Four spin-½ fermions in a triple well, in one dimension

Four spin-½ fermions (ħ = m = 1) move in the continuum on the whole line, in the potential v(x) = −6 exp(−(x + 3)²) − 5 exp(−x²) − 5 exp(−(x − 3)²). They have the Gaussian repulsion w(r) = 2 exp(−r²). E is the lowest singlet, and E′ the lowest triplet.

Bounds, including those on v, orbital energies and Onsager's cost, are rounded outwards (lower ones down, upper ones up). Gaps come from the printed numbers.

Cutting the line at ±9 with Neumann conditions can only lower E, and v ≥ −0.001 outside. With one, two, three or four particles out there, their repulsion dropped and the rest bounded as below, the energy is at least −11.687 − 0.001 = −11.688, −8.102 − 2 × 0.001 = −8.104, −4.465 − 3 × 0.001 = −4.468 or −4 × 0.001 = −0.004. So a lower bound for |x| < 9 holds on the whole line, up to −11.688.

Inside the cuts, orbitals 1 to 7 have energies of at least −4.465, −3.643, −3.601, −1.903, −1.489, −1.122, −0.251. Dropping w gives E ≥ −2 × 4.465 − 2 × 3.643 = −16.216.

Onsager: w is positive definite, so the four particles with countercharges 1.4, 0.9 and 0.9 at −3, 0 and 3 have energy ≥ 0, self-terms included. In place of their repulsion, v gains 1.4w(|x + 3|) + 0.9w(|x|) + 0.9w(|x − 3|), at a cost of ½(4 + 1.4² + 0.9² + 0.9²)w(0) + 2.07w(3) + 1.26w(6) ≤ 7.581. The new levels inside the cuts give E ≥ −2 × 2.194 − 2 × 2.136 − 7.581 = −16.241, worse than dropping w.

A preliminary trial state gives E ≤ −14.66. Bazley's inequality w ≥ P[P(w + c)⁻¹P]⁻¹P − c holds for any projection P and shift c > 0. If P keeps the orbital products with energy under the cutoff −14.66 + 6c, all others stay at or above −14.66, and a finite matrix gives the bound. Projected singly, the pairs in the orbitals (1,1,2,2), even or odd under exchange, would trade means for harmonic means:
pair | number | ⟨w⟩ | 1/⟨1/(w + 0.1)⟩ − 0.1
(1,1) even | 1 | 1.513 | 1.165
(1,2) odd | 3 | 0.0085 − 0.0011 ≈ 0.0074 | 0.0032
(1,2) even | 1 | 0.0085 + 0.0011 ≈ 0.0096 | 0.0033
(2,2) even | 1 | 0.778 | 0.106
First order is about −16.216 + 1.513 + 3 × 0.0074 + 0.0096 + 0.778 ≈ −13.893. The cutoff −14.06 keeps eight singlets and gives −14.980. The best trial state's main configurations in the first eight orbitals have these uncertified weights.
orbitals | energy | in that matrix's lowest state | in the best trial state
(1,1,2,2) | −2 × 4.465 − 2 × 3.643 = −16.216 | 0.5002 | 0.4941
(1,1,3,3) | −2 × 4.465 − 2 × 3.601 = −16.132 | 0.4354 | 0.4290
(1,1,2,3) | −2 × 4.465 − 3.643 − 3.601 = −16.174 | 0.0641 | 0.0635
(1,2,2,7) | −4.465 − 2 × 3.643 − 0.251 = −12.002 | left out | 0.0020
(2,2,4,4) | −2 × 3.643 − 2 × 1.903 = −11.092 | left out | 0.0018
(1,3,3,7) | −4.465 − 2 × 3.601 − 0.251 = −11.918 | left out | 0.0017
(3,3,4,4) | −2 × 3.601 − 2 × 1.903 = −11.008 | left out | 0.0015
all others | – | 0.0003 | 0.0064

Rayleigh–Ritz with walls at ±9 gives upper bounds, and gaps are relative to w's effect, 1.54.
c | cutoff | Neumann states | lower | upper | gap | time
0.1 | −14.06 | 8 | −14.98 | −14.62 | 23% | 60 ms
0.3 | −12.86 | 21 | −14.87 | −14.62 | 16% | 50 ms
0.7 | −10.46 | 119 | −14.714 | −14.665 | 3.2% | 90 ms
1 | −8.66 | 319 | −14.690 | −14.670 | 1.3% | 0.23 s
1.5 | −5.66 | 1196 | −14.6776 | −14.6736 | 0.26% | 1.5 s
At the fixed cutoff −8.66, c = 0.05 gives −14.760, c = 0.5 gives −14.701, c = 1 gives −14.690 and c = 1.1 gives only the omitted states' −8.66 − 6 × 1.1 = −15.26. Altogether −14.6776 ≤ E ≤ −14.6736.

The same method encloses the other states.
state | bound without w (inside the cuts) | main orbitals and weight | lower | upper | minus E
lowest triplet | −16.174 | (1,1,2,3), 99% | −14.6767 | −14.6725 | [−0.0031, 0.0051]
lowest quintet | −13.612 | (1,2,3,4), 98% | −12.8250 | −12.8159 | [1.8486, 1.8617]

Other repulsions give:
w | E | E′ − E (≥ 0 by Lieb–Mattis)
0.2 exp(−r²) | [−16.02811, −16.02793] | [0.01039, 0.01117]
0.5 exp(−r²) | [−15.7942, −15.7910] | [0.0015, 0.0080]
exp(−r²) | [−15.4188, −15.4092] | [0, 0.0121]
3 exp(−r²) | [−13.992, −13.970] | [0, 0.023]